Seven quantum particles joined as a network of 11 bonds: bounds from springs

Seven distinguishable particles of mass 1 move in the two-dimensional continuum at zero total momentum. They are bonded along 12, 14, 16, 23, 25, 27, 34, 36, 37, 45, 56, and H = Σpᵢ²/2mᵢ + Σ_bonds v(r), with ħ = 1. Bound the ground-state energy E for v = ln r and v = r.

Bounds are rounded outwards (lower ones down, upper ones up), and the constants in their formulas in the safe direction. Percentages come from the printed numbers.

If the kinetic energy is at least Σap², with each p conjugate to its bond, then E is at least the sum of the lowest levels e(a) of ap² + v. The naive split divides each particle's 1/2m equally among its bonds. Any springs kr²/2 on the bonds give a split that wastes nothing: if their ground state has ⟨r²⟩ = D on a bond, then a = kD²/2 and p = Σₗ⟨rₗ·r⟩pₗ/⟨r²⟩ (optimized Hall–Post). In the tables D, a and e are rounded down in turn, and sums count each bond of a row. For k = 1 the normal modes' z = ω² solve (z − 3)²(z² − 6z + 7)(z² − 10z + 23) = 0, and are 1.59, 3, 3, 3.59, 4.41, 6.41, so Σω = ΣD ≈ 11.25.
bonds | naive a | D | a
12, 25, 34, 36 | 1/6 + 1/8 = 7/24 | 1.007703 | 0.507732
14, 16, 45, 56 | 1/6 + 1/6 = 1/3 | 1.038818 | 0.539571
23 | 1/8 + 1/8 = 1/4 | 0.922936 | 0.425905
27, 37 | 1/8 + 1/4 = 3/8 | 1.070804 | 0.573310

For v = ln r, scaling gives e(a) ≥ 0.526508 + (ln a)/2. The best springs obey k ∝ 1/D, solved by iteration (0.06 s) and rounded.
bond | naive e | e at k = 1 | tuned k | D | a | e
12 (×4) | −0.0896 | 0.18760 | 0.9 | 1.06619 | 0.51154 | 0.19134
14 (×4) | −0.0228 | 0.21801 | 0.86 | 1.11344 | 0.53309 | 0.21197
23 | −0.1667 | 0.09973 | 1 | 0.96013 | 0.46092 | 0.13924
27 (×2) | 0.0360 | 0.24834 | 0.82 | 1.16636 | 0.55776 | 0.23459
Summing over bonds gives E ≥ −0.5443 (naive), 2.21885 (k = 1) and 2.22166 (tuned k). Parabolas α + 1.09 kr²/2 that touch v lie above it, so envelope theory gives Σα + Σω ≤ −5.2631 + 10.5416 × √1.09, and E ≤ 5.7427. A Gaussian with variances sD has ⟨H⟩ ≤ 2.6354/s + 5.5 ln s + 1.1143, so E ≤ 2.5679 at s = 0.479. Write it as exp(−ρ²/4s). Any function of this hyperradius ρ sees at most −0.87847∇² + 11 ln ρ − 12.081 in 12 dimensions, the operator that reproduces those terms, so E ≤ 2.4938.
Thus 2.22166 ≤ E ≤ 2.4938. Relative to ⟨T⟩ = 5.5, the three splits fall short by 55%, 5.0% and 4.9%, and the envelope misses by 59%. Tuning the springs closes 1% of the gap left at k = 1.

For v = r, scaling gives e(a) ≥ 1.73721 a^(1/3). The best springs obey k ∝ 1/√D, solved by iteration (0.07 s) and rounded.
bond | naive e | e at k = 1 | tuned k | D | a | e
12 (×4) | 1.152 | 1.38589 | 0.95 | 1.034073 | 0.507920 | 1.38606
14 (×4) | 1.204 | 1.41427 | 0.94 | 1.069861 | 0.537963 | 1.41287
23 | 1.094 | 1.30704 | 1 | 0.939709 | 0.441526 | 1.32283
27 (×2) | 1.252 | 1.44316 | 0.92 | 1.110318 | 0.567090 | 1.43792
Summing over bonds gives E ≥ 13.022 (naive), 15.39400 (k = 1) and 15.39439 (tuned k). Parabolas α + 1.04 kr²/2 that touch v lie above it, so envelope theory gives Σα + Σω ≤ 5.597 + 10.935 × √1.04, and E ≤ 16.749. A Gaussian with variances sD has ⟨H⟩ ≤ 2.7338/s + 14.140 √s, so E ≤ 15.453 at s = 0.531. Functions of its hyperradius see at most −0.91127∇² + 4.1677 ρ in 12 dimensions, so E ≤ 15.439.
Thus 15.39439 ≤ E ≤ 15.439. Relative to the best upper bound, the three splits fall short by 16%, 0.29% and 0.29%, and the envelope misses by 8.5%. Tuning the springs closes under 1% of the gap left at k = 1.